Weighted Anderson clusters for the spin-½ Heisenberg para-phenylene chain

Each cell n ∈ ℤ has spins aₙ, bₙ, cₙ, dₙ, fₙ and gₙ of length ½ (ħ = 1), and

H = Σₙ [aₙ·bₙ + aₙ·cₙ + bₙ·dₙ + cₙ·fₙ + dₙ·gₙ + fₙ·gₙ + 2 gₙ·aₙ₊₁].

Bound the ground-state energy per cell, e, by sharing each coupling among its copies in a finite cluster, equally and then optimally.

Gaps and percentage ranges come from the printed, rounded bounds, and the ranges are rounded outwards (lower ends down, upper ends up).

If the translates of K add up to H, then e is at least K's lowest level. All bounds are verified and rounded outwards. On the consecutive sites a₁, b₁, c₁, d₁, f₁, g₁, a₂ (written a₁…a₂), equal shares give

K = a₁·b₁ + a₁·c₁ + b₁·d₁ + c₁·f₁ + d₁·g₁ + f₁·g₁ + 2 g₁·a₂.

The sectors of K begin at −3.633 for total spin ½ (14 multiplets), −2.622 for 3/2 (14), −0.841 for 5/2 (6) and 2 for 7/2 (1). So e ≥ −3.633.

On a₁…b₂, equal shares give

K = (1/2) (a₁·b₁ + a₂·b₂) + a₁·c₁ + b₁·d₁ + c₁·f₁ + d₁·g₁ + f₁·g₁ + 2 g₁·a₂.

The sectors of K begin at −3.623 for total spin 0 (14 multiplets), −3.463 for 1 (28), −2.446 for 2 (20), −0.899 for 3 (7) and 2 for 4 (1). So e ≥ −3.623.

The lowest multiplet has ⟨a₁·b₁⟩ = −0.25 and ⟨a₂·b₂⟩ = −0.37. To first order, moving part of a positive coupling to a copy with a higher mean raises the level. Optimizing and rounding gives

K = 0.75 a₁·b₁ + 0.25 a₂·b₂ + a₁·c₁ + b₁·d₁ + c₁·f₁ + d₁·g₁ + f₁·g₁ + 2 g₁·a₂.

The sectors of K begin at −3.6102 for total spin 0, −3.527 for 1, −2.508 for 2, −0.866 for 3 and 2 for 4. So e ≥ −3.611. This cluster's −3.610 in the table below uses the shares before rounding.

Matrix-product states of bond dimension χ give e ≤ −2.891 (χ = 2), −3.266 (χ = 4), −3.331 (χ = 8) and −3.334 (χ = 16 to 48). For 13 of the 36 clusters tried, picked by their results, the table has the lower bound with equal shares, that level's total spin, and the bound with optimized shares. A gap is the distance to −3.334 as a fraction of |e| ≈ 3.334.

cluster | spins | states | equal shares | total spin | gap | optimized | gap | time
a₁…a₂ | 7 | 128 | −3.633 | ½ | 9.0% | −3.633 | 9.0% | 0.02 s
a₁…b₂ | 8 | 256 | −3.623 | 0 | 8.7% | −3.610 | 8.3% | 0.04 s
b₁…c₂ | 8 | 256 | −3.501 | 1 | 5.0% | −3.501 | 5.0% | 0.01 s
c₁…d₂ | 8 | 256 | −3.676 | 0 | 10% | −3.676 | 10% | 0.01 s
d₁…f₂ | 8 | 256 | −3.501 | 1 | 5.0% | −3.501 | 5.0% | 0.01 s
f₁…g₂ | 8 | 256 | −3.623 | 0 | 8.7% | −3.610 | 8.3% | 0.04 s
g₁…a₃ | 8 | 256 | −3.502 | 0 | 5.0% | −3.502 | 5.0% | 0.01 s
a₁…c₂ | 9 | 512 | −3.474 | ½ | 4.2% | −3.459 | 3.7% | 0.04 s
d₁…a₃ | 10 | 1024 | −3.498 | 1 | 4.9% | −3.404 | 2.1% | 0.07 s
a₁…f₂ | 11 | 2048 | −3.513 | ½ | 5.4% | −3.385 | 1.5% | 0.08 s
a₁…g₂ | 12 | 4096 | −3.606 | 0 | 8.2% | −3.384 | 1.5% | 0.2 s
a₁…a₃ | 13 | 8192 | −3.500 | ½ | 5.0% | −3.367 | 0.99% | 0.4 s
b₁…c₃ | 14 | 16384 | −3.429 | 1 | 2.8% | −3.367 | 0.99% | 1 s

So −3.367 ≤ e ≤ −3.334. The lower bound comes from the row a₁…a₃, whose shares are listed below. Optimized, d₁…a₃ already beats the −3.429 of 14 spins with equal shares. The cluster c₁…d₂, which cuts a₁·c₁, b₁·d₁ on the left and c₂·f₂, d₂·g₂ on the right, leaves an optimized gap of 0.342, which is 2.0 times the 0.167 of b₁…c₂, which cuts a₁·b₁, a₁·c₁ on the left and b₂·d₂, c₂·f₂ on the right.

On a₁…a₃, the rounded shares below, listed from left to right, prove e ≥ −3.367. At the optimum, some state of the lowest level gives all copies of a term one mean. The means are uncertified.

term | copies' means at equal shares | new shares | common mean at the optimum | trial state
aₙ·bₙ | −0.43, −0.23 | 0.12, 0.88 | −0.248 | −0.209
aₙ·cₙ | −0.43, −0.23 | 0.12, 0.88 | −0.248 | −0.209
bₙ·dₙ | −0.52, −0.64 | 0.43, 0.57 | −0.623 | −0.651
cₙ·fₙ | −0.52, −0.64 | 0.43, 0.57 | −0.622 | −0.651
dₙ·gₙ | −0.27, −0.18 | 0.78, 0.22 | −0.244 | −0.209
fₙ·gₙ | −0.27, −0.18 | 0.78, 0.22 | −0.244 | −0.209
gₙ·aₙ₊₁ | −0.55, −0.68 | 1.88, 0.12 | −0.568 | −0.599

The classical energy is −2, so fluctuations deepen it by 66.7 to 68.4%. Linear spin-wave theory gives −3.1344, above [−3.367, −3.334].

With coupling J on gₙ·aₙ₊₁, the cluster a₁…b₂ has these rounded best shares. The upper bounds use χ ≤ 16.

J | equal-share bound | shares of aₙ·bₙ | e ≥ | e ≤
0.5 | −3.018 | 1, 0 | −2.861 | −2.826
1 | −3.142 | 1, 0 | −3.045 | −2.907
3 | −4.261 | 0.52, 0.48 | −4.261 | −3.981
4 | −4.954 | 0.4, 0.6 | −4.952 | −4.676